Contact forces on a line: energy bounds for AAB, ABB and AABB with masses 2 : 1

Particles on a continuous line, at zero total momentum, have H = Σpᵢ²/2mᵢ − Σgᵢⱼ δ(xᵢ − xⱼ), with ħ = 1, masses m_A = 2 and m_B = 1, and couplings g_AA = 0, g_AB = 2 and g_BB = −1. Like particles are bosons. Bound the bottom E of the spectrum of AAB, ABB and AABB, and test its stability.

Bounds given as decimals are rounded outwards (lower ones down, upper ones up), and decimal values of ε down. Percentages come from the printed numbers.

Pairs. If the kinetic energy is shared out as Σaᵢⱼpᵢⱼ², with pᵢⱼ conjugate to xᵢ − xⱼ, each attractive pair contributes at least −g²/4a. With μ the reduced mass, the naive a = 1/[2μ(N − 1)], for N particles, drops the pairs' overall motion, and Hall and Post's a = (mᵢ + mⱼ)/(2μΣm) does not. Their optimized version also mixes spectators' momenta into each pᵢⱼ (particles are numbered alphabetically). Percentages are gaps to the best upper bound, relative to its size.
For AAB, the attractive pairs AB get a = 3/8 and E ≥ 2 × (−8/3) = −16/3 (85%), or a = 9/20 and E ≥ 2 × (−20/9) = −40/9 (54%). With p₁₃ = (p₁ − p₃)/2 − (2/17)p₂, the shares can be a = 0.6541, rounded down, and E ≥ −3.058 (5.9%).
For ABB, the attractive pairs AB get a = 3/8 and E ≥ 2 × (−8/3) = −16/3 (156%), or a = 9/16 and E ≥ 2 × (−16/9) = −32/9 (71%). With p₁₂ = (p₁ − p₂)/2 + (21/64)p₃, the shares can be a = 0.7281, rounded down, and E ≥ −2.747 (32%).
For AABB, the attractive pairs AB get a = 1/4 and E ≥ 4 × (−4) = −16 (183%), or a = 3/8 and E ≥ 4 × (−8/3) = −32/3 (89%). With p₁₃ = (p₁ − p₃)/2 + (1/56)p₂ + (51/280)p₄, the shares can be a = 0.53692, rounded down, and E ≥ −7.450 (32%).

Orderings. Cut space into the orderings of the particles, and split each contact's g into shares y and y′ for the two orderings that meet there. In one ordering, give the particles numbers u that step up by y from left to right. Completing the squares |∂ᵢΨ + 2mᵢuᵢΨ|², with Σmu shifted to 0, absorbs those shares and leaves the energy ε = −2[Σmu² − (Σmu)²/Σm], so E ≥ min ε. One choice is y = g/2. Another is Barta's, 2mᵢuᵢ = −∂ᵢ ln ψ for ψ = exp(−Σκᵢⱼ|xᵢ − xⱼ|) with κ = μg, and then ε is ψ's local energy. Mirror images are counted together.
For AAB, κ = 0 (AA) and 4/3 (AB).
ordering | ε for y = g/2 | 2mu from ψ | its ε
AAB | −8/5 | −4/3, −4/3, 8/3 | −40/9
ABA | −8 | −4/3, 0, 4/3 | −8/9
Halving is limited by ABA, where u = (0, 1, 2) and E ≥ −2[9 − 5²/5] = −8 (177%). Barta's choice is limited by AAB, and gives E ≥ −40/9 (54%).
For ABB, κ = 4/3 (AB) and −1/2 (BB).
ordering | ε for y = g/2 | 2mu from ψ | its ε
ABB | −11/8 | −8/3, 11/6, 5/6 | −137/36
BAB | −4 | −5/6, 0, 5/6 | −25/36
Halving is limited by BAB, where u = (0, 1, 2) and E ≥ −2[6 − 4²/4] = −4 (92%). Barta's choice is limited by ABB, and gives E ≥ −137/36 (83%).
For AABB, κ = 0 (AA), 4/3 (AB) and −1/2 (BB).
ordering | ε for y = g/2 | 2mu from ψ | its ε
AABB | −7/4 | −8/3, −8/3, 19/6, 13/6 | −131/12
ABAB | −44/3 | −8/3, 1/2, 0, 13/6 | −17/4
ABBA | −19/4 | −8/3, 1/2, −1/2, 8/3 | −137/36
BAAB | −4 | −13/6, 0, 0, 13/6 | −169/36
Halving is limited by ABAB, where u = (0, 1, 2, 3) and E ≥ −2[18 − 8²/6] = −44/3 (160%). Barta's choice is limited by AABB, and gives E ≥ −131/12 (93%).

Best shares. Maximizing min ε, with y + y′ ≥ g at each contact, is a convex problem, whose solution is rounded here. The last column compares its multipliers with the orderings' probabilities in the best one-term trial state, each rounded so that they add up to 1. For AAB:
ordering | y | ε | probability
AAB | 0, 1.38 | −3.048 | 0.691 / 0.586
ABA | 0.62, 0.62 | −3.076 | 0.309 / 0.414
So E ≥ −3.076, and with six decimals in y, E ≥ −3.056 (5.8%, 0.04 s).
For ABB:
ordering | y | ε | probability
ABB | 1.25, −0.5 | −2.250 | 0.600 / 0.478
BAB | 0.75, 0.75 | −2.250 | 0.400 / 0.522
So E ≥ −2.250 (8.0%, 0.01 s).
For AABB:
ordering | y | ε | probability
AABB | 0, 1.7, −0.5 | −5.857 | 0.302 / 0.216
ABAB | 0.79, 0.3, 0.91 | −5.767 | 0.342 / 0.385
ABBA | 1.09, −0.5, 1.09 | −5.895 | 0.120 / 0.146
BAAB | 1.21, 0, 1.21 | −5.857 | 0.236 / 0.253
So E ≥ −5.895, and with six decimals in y, E ≥ −5.831 (3.2%, 0.02 s).

Upper bounds. The state exp(−Σ c × gap between neighbours) is continuous if each rate c depends only on the two groups that the gap separates, and an ordering then has weight Π1/c, as does its mirror image.
For AAB, ψ has c = 4/3 (A|AB) and 8/3 (B|AA), and the weighted mean of its ε gives E ≤ −8/3. Rates (1.7, 2.4) give −2.846, and a sum of six such terms gives −2.888 (0.3 s).
For ABB, ψ has c = 8/3 (A|BB) and 5/6 (B|AB), and the weighted mean of its ε gives E ≤ −1.891. Rates (2.4, 1.1) give −2.051, and a sum of six such terms gives −2.084 (0.3 s).
For AABB, ψ has c = 8/3 (A|ABB), 13/6 (B|AAB), 16/3 (AA|BB) and 13/6 (AB|AB), and the weighted mean of its ε gives E ≤ −5.403. Rates (2.9, 2.2, 4.8, 2.7) give −5.574, and a sum of six such terms gives −5.648 (1 s).

Result. The same method bounds the fragments, whose energies are the break-up thresholds. For AAB, −3.056 ≤ E ≤ −2.888. The thresholds obey E(AB) ≥ −4/3 and E(AA) ≥ 0, so AAB is stable by at least 1.5. For ABB, −2.250 ≤ E ≤ −2.084. The thresholds obey E(AB) ≥ −4/3 and E(BB) ≥ 0, so ABB is stable by at least 0.75. For AABB, −5.831 ≤ E ≤ −5.648. The thresholds obey E(AAB) ≥ −3.056, E(AB) + E(AB) ≥ −2.667, E(ABB) ≥ −2.250 and E(BB) + E(AA) ≥ 0, so AABB is stable by at least 2.5.